A Peierls distortion of the extended Hubbard model on the diamond chain at n = 1/2

Spin-½ electrons move on an infinite one-dimensional lattice with sites A, B, C, D, E and F in each cell. Each cell's bonds, with the far end's cell offset in brackets, are A–B, A–C, B–D, C–D, D–E, D–F, E–A(1), F–A(1). Coordination numbers are 4 for A and D, and 2 for B, C, E and F.

  H = Σ_bonds [−t T_ij + V n_i n_j] + Σ_sites U d_i,

with T_ij = Σ_σ (c†_iσ c_jσ + h.c.), n_i = n_i↑ + n_i↓ and d_i = n_i↑ n_i↓. Here t = 1, V = 1 and U = 8. There are n = 1/2 electrons per site, or 3 per cell, and e is the ground-state energy per site. A static distortion multiplies t by 1 + u on A–B, A–C, B–D and C–D, and by 1 − u on D–E, D–F, E–A(1) and F–A(1), at an elastic cost Ku² per site, with |u| ≤ 1. For which K does the minimum of Φ = e(u) + Ku² provably lie at u ≠ 0, and where?

Bounds on e, Φ and |u| are rounded outwards (lower ones down, upper ones up), and the limits on K down. Gaps come from the printed numbers.

Lower bounds come from Anderson's argument. In a symmetry-averaged state equivalent terms have equal means, so one cell of H − μ Σ n_i has the same mean as any cluster operator h with the same total coefficient for each type of term. That mean is at least the lowest level of h over all particle numbers. The equivalent sites are A ~ D and B ~ C ~ E ~ F. At u ≠ 0 only the symmetries that keep the distortion count, so some types split. The coefficients are optimized on the sites B0 C0 D0 E0, and then on A0 B0 C0 D0 E0 F0 A1 B1, there with T_ij and S_i·S_j allowed on further pairs (S_i the spin at i), in 11 s a point. Sites are named by position, so B1 is site B of cell 1. Upper bounds are from matrix-product states of bond dimension up to 56. The gap between the two is given relative to the energy 0.9388 that the undistorted trial state gains over uncorrelated sites, filled at random so as to minimize just the on-site terms. At u = 0 these have energy 0.3333.

At u = 0, with sites numbered from 1 as listed, the coefficients on four sites, at μ = −0.596, round to
  h = −8(T_13 + T_23 + T_34)/3 + 16 d_3 + 32(d_1 + d_2 + d_4)/3 + 8(n_1 n_3 + n_2 n_3 + n_3 n_4)/3 + 1.192 n_3 + 2.384(n_1 + n_2 + n_4)/3.
With 0, 1, 2, … electrons the lowest levels are about 0.00, −3.630, −3.630, −0.85, 5.98, 18.44, 30.89, 52.75, 87.15. The proved minimum gives e ≥ [−3.6300 − 0.596 × 3]/6 = −0.9030.

At u = 0.5, the coefficients on four sites, at μ = 1.35, round to
  h = −6(T_13 + T_23)/2 − 2 T_34 + 16 d_3 + 16(d_1 + d_2)/2 + 16 d_4 + 4(n_1 n_3 + n_2 n_3)/2 + 4 n_3 n_4 − 2.7 n_3 − 2.7(n_1 + n_2)/2 − 2.7 n_4.
The levels are about 0.00, −6.90, −9.646, −9.39, −6.15, 1.10, 13.62, 33.17, 63.80. The proved minimum gives e ≥ [−9.6462 + 1.35 × 3]/6 = −0.9327.

The table's other lower bounds, including all those on 8 sites, come from separate certificates that are not shown. Unless stated otherwise, what follows uses the better lower bound in each row.
u | lower bound, 4 sites | lower bound, 8 sites | upper bound | gap
0 | −0.9030 | −0.6515 | −0.6055 | 4.9%
0.1 | −0.9166 | −0.6562 | – | –
0.2 | −0.9168 | −0.6598 | −0.6169 | 4.6%
0.3 | −0.9194 | −0.6682 | −0.6314 | 3.9%
0.4 | −0.9247 | −0.6816 | −0.6517 | 3.2%
0.5 | −0.9327 | −0.7005 | −0.6782 | 2.4%
0.6 | −0.9458 | −0.7264 | −0.7114 | 1.6%
0.8 | −1.0124 | −0.8063 | −0.8009 | 0.58%
1 | −1.1467 | −0.9156 | – | –

The lattice distorts if some trial state has Φ below the lower bound at u = 0:
  u = 0.2: −0.6169 is too high
  u = 0.3: −0.6314 is too high
  u = 0.4: (−0.6515 + 0.6517)/0.4² proves it for K < 0.001
  u = 0.5: (−0.6515 + 0.6782)/0.5² proves it for K < 0.106
  u = 0.6: (−0.6515 + 0.7114)/0.6² proves it for K < 0.166
  u = 0.8: (−0.6515 + 0.8009)/0.8² proves it for K < 0.233
So u ≠ 0 for every K < 0.233. The bound from four sites would prove nothing. If the trial energy at u = 0 were exact, the limit would be 0.305.

A symmetry reverses u, and e is concave in u since H is linear in it. So between grid points e lies above the chords of the lower bounds. At K = 0.19 the best trial state has Φ ≤ −0.8009 + 0.19 × 0.8² ≤ −0.6793.
range of u | slope of the chord | Φ is at least | verdict
0 to 0.1 | −0.047 | −0.6543 | excluded
0.1 to 0.2 | −0.036 | −0.6543 | excluded
0.2 to 0.3 | −0.084 | −0.6523 | excluded
0.3 to 0.4 | −0.134 | −0.6517 | excluded
0.4 to 0.5 | −0.189 | −0.6531 | excluded
0.5 to 0.6 | −0.259 | −0.6580 | excluded
0.6 to 0.8 | −0.3995 | −0.6847 | possible
0.8 to 1 | −0.5465 | −0.7256 | possible
Solving for the crossings, and rounding outwards, leaves 0.74 ≤ |u| ≤ 1.

At K = 0.13, u = 0.8 gives Φ ≤ −0.7177, which leaves 0.77 ≤ |u| ≤ 1. At K = 0.4, u = 0 gives Φ ≤ −0.6055, which leaves |u| ≤ 0.48. At K = 1, u = 0 gives Φ ≤ −0.6055, which leaves |u| ≤ 0.25.